Cluster expansion of a lattice gas on the square lattice: how to share the energy among clusters

The infinite square lattice consists of the integer points (x, y), with metric R² = x² + y². Each site has an occupation n = 0 or 1, and H = Σ V nᵢnⱼ + Σ W nᵢnⱼnₖ − Σ μ nᵢ, counting each pair once, with couplings labelled by symmetry class. W₁ acts on every image of the right triangle (0,0), (1,0), (0,1) (4 per site). W₂ acts on every image of the straight row (0,0), (1,0), (2,0) (2 per site).

class | R² | example | pairs per site
1 | 1 | (0,0) to (1,0) | 2

Bound the ground-state energy per site, E₀, for (V₁, W₁, W₂, μ) = (3, 1, 2, 14), (3, 1, −1, 14) and (5, 1, 1, 25).

With spatial averages θ = ⟨n⟩, P = ⟨nᵢnⱼ⟩ and T = ⟨nᵢnⱼnₖ⟩, the energy per site is E = 2V₁P₁ + 4W₁T₁ + 2W₂T₂ − μθ. If a cluster's energy ε averages to E over its symmetry images, then E₀ ≥ min ε. Equal shares divide each coefficient by the number of such terms in the cluster. Optimized shares, from a linear program, move weight between terms that are congruent under the lattice's symmetries. Consistent marginals also allow differences of congruent products that are not in H, which average to zero too. Every bound is checked exactly on all states. The clusters need not be nested, and a site's letter also stands for its value.

sites | cluster | terms in θ, P₁, T₁, T₂ | states up to symmetry
5 | a (0,−1), b (−1,0), c (0,0), d (1,0), e (0,1) | 5, 4, 4, 2 | 12
6 | a (0,0), b (1,0), c (2,0), d (0,1), e (1,1), f (2,1) | 6, 7, 8, 2 | 24
9 | a (0,0), b (1,0), c (2,0), d (0,1), e (1,1), f (2,1), g (0,2), k (1,2), l (2,2) | 9, 12, 16, 6 | 102
10 | a (−1,0), b (0,0), c (1,0), d (2,0), e (3,0), f (−1,1), g (0,1), k (1,1), l (2,1), m (3,1) | 10, 13, 16, 6 | 288
12 | a (0,−1), b (1,−1), c (−1,0), d (0,0), e (1,0), f (2,0), g (−1,1), k (0,1), l (1,1), m (2,1), o (0,2), p (1,2) | 12, 16, 24, 8 | 570

The 6-site cluster can be checked by hand. The table below lists its states up to symmetry, with their sums of the terms in θ, P₁, T₁, T₂, and their energies.
For (3, 1, 2, 14), equal shares for (θ, P₁, T₁, T₂) are (−7/3, 6/7, 1/2, 2), which gives ε₁ ≥ −160/21. Adding −(13/84)(ab + bc + de + ef) + (13/42)(ad + cf), which averages to 0, gives ε₁′ ≥ −7.
For (3, 1, −1, 14), equal shares are (−7/3, 6/7, 1/2, −1), which gives ε₂ ≥ −173/21. Adding −(5/168)(ab + bc + de + ef) + (5/84)(ad + cf) + (19/56)(abd + ade + bcf + cef) − (19/56)(abe + bce + bde + bef), which averages to 0, gives ε₂′ ≥ −15/2.
For (5, 1, 1, 25), equal shares are (−25/6, 10/7, 1/2, 1), which gives ε₃ ≥ −290/21. Adding −(2/7)(ab + bc + de + ef) + (4/7)(ad + cf) + (5/14)(abd + ade + bcf + cef) − (5/14)(abe + bce + bde + bef), which averages to 0, gives ε₃′ ≥ −38/3.

abcdef | sums of its terms | 42ε₁ | 84ε₁′ | 42ε₂ | 168ε₂′ | 42ε₃ | 42ε₃′
000000 | 0, 0, 0, 0 | 0 | 0 | 0 | 0 | 0 | 0
000001 | 1, 0, 0, 0 | −98 | −196 | −98 | −392 | −175 | −175
000010 | 1, 0, 0, 0 | −98 | −196 | −98 | −392 | −175 | −175
000011 | 2, 1, 0, 0 | −160 | −333 | −160 | −645 | −290 | −302
000101 | 2, 0, 0, 0 | −196 | −392 | −196 | −784 | −350 | −350
000111 | 3, 2, 0, 1 | −138 | −302 | −264 | −1066 | −363 | −387
001001 | 2, 1, 0, 0 | −160 | −294 | −160 | −630 | −290 | −266
001010 | 2, 0, 0, 0 | −196 | −392 | −196 | −784 | −350 | −350
001011 | 3, 2, 1, 0 | −201 | −389 | −201 | −742 | −384 | −357
001100 | 2, 0, 0, 0 | −196 | −392 | −196 | −784 | −350 | −350
001101 | 3, 1, 0, 0 | −258 | −490 | −258 | −1022 | −465 | −441
001110 | 3, 1, 0, 0 | −258 | −529 | −258 | −1037 | −465 | −477
001111 | 4, 3, 1, 1 | −179 | −358 | −305 | −1163 | −457 | −442
010010 | 2, 1, 0, 0 | −160 | −320 | −160 | −640 | −290 | −290
010011 | 3, 2, 1, 0 | −201 | −415 | −201 | −866 | −384 | −411
010101 | 3, 0, 0, 0 | −294 | −588 | −294 | −1176 | −525 | −525
010111 | 4, 3, 2, 1 | −158 | −342 | −284 | −1260 | −436 | −490
011011 | 4, 4, 4, 0 | −164 | −328 | −164 | −656 | −376 | −376
011101 | 4, 2, 1, 0 | −299 | −585 | −299 | −1134 | −559 | −532
011110 | 4, 3, 2, 0 | −242 | −510 | −242 | −1092 | −478 | −532
011111 | 5, 5, 5, 1 | −121 | −255 | −247 | −1050 | −428 | −455
101101 | 4, 2, 0, 0 | −320 | −588 | −320 | −1260 | −580 | −532
101111 | 5, 4, 2, 1 | −220 | −414 | −346 | −1260 | −551 | −497
111111 | 6, 7, 8, 2 | 0 | 0 | −252 | −1008 | −378 | −378

For (3, 1, 2, 14), take particles only where x + y ≡ 0 mod 2 (2-site √2×√2 cell). Its moments (θ, P₁, T₁, T₂) are (1/2, 0, 0, 0), so E₀ ≤ −7. The table gives a lowest state of each cluster under equal shares, and its lower bounds. Gaps, in brackets, are relative to the ordering energy (a uniformly random configuration’s energy minus this one’s), −9/2 + 7 = 5/2. Consistent marginals gain nothing over optimized shares on these clusters.

sites | lowest state | equal | optimized
5 | 11011 | −56/5 (168%) | −50/7 (5.7%)
6 | 101101 | −160/21 (25%) | −7
9 | 101010101 | −70/9 (31%) | −7
10 | 1010111011 | −969/130 (18%) | −7
12 | 111001100111 | −47/6 (33%) | −7

So E₀ = −7. On 5 sites equal shares pick 11011, which, averaged over the cluster's symmetries, gives ⟨c⟩ = 0 but ⟨a⟩ = 1, although these are congruent.

For (3, 1, −1, 14), take vacancies only at (0,0), with periods (2,0), (0,2) (4-site 2×2 cell). Its moments are (3/4, 1/2, 1/4, 1/2), so E₀ ≤ −15/2. Gaps, in brackets, are relative to the ordering energy, −21/4 + 15/2 = 9/4. Consistent marginals gain nothing over optimized shares on these clusters.

sites | lowest state | equal | optimized
5 | 11011 | −56/5 (164%) | −8 (22%)
6 | 101111 | −173/21 (33%) | −15/2
9 | 111101111 | −79/9 (57%) | −15/2
10 | 1010111111 | −518/65 (21%) | −15/2
12 | 111001100111 | −47/6 (15%) | −15/2

So E₀ = −15/2.

For (5, 1, 1, 25), take vacancies only where x − y ≡ 0 mod 3 (3-site cell). Its moments are (2/3, 1/3, 1/6, 0), so E₀ ≤ −38/3. Gaps, in brackets, are relative to the ordering energy, −37/4 + 38/3 = 41/12. Consistent marginals gain nothing over optimized shares on these clusters.

sites | lowest state | equal | optimized
5 | 11011 | −20 (215%) | −90/7 (5.6%)
6 | 101101 | −290/21 (33%) | −38/3
9 | 101010101 | −125/9 (36%) | −38/3
10 | 1010111011 | −181/13 (37%) | −38/3
12 | 111011110111 | −89/6 (63%) | −38/3

So E₀ = −38/3.

The linear programs for the two largest clusters took 0.1 s on 10 sites and 0.3 s on 12 sites.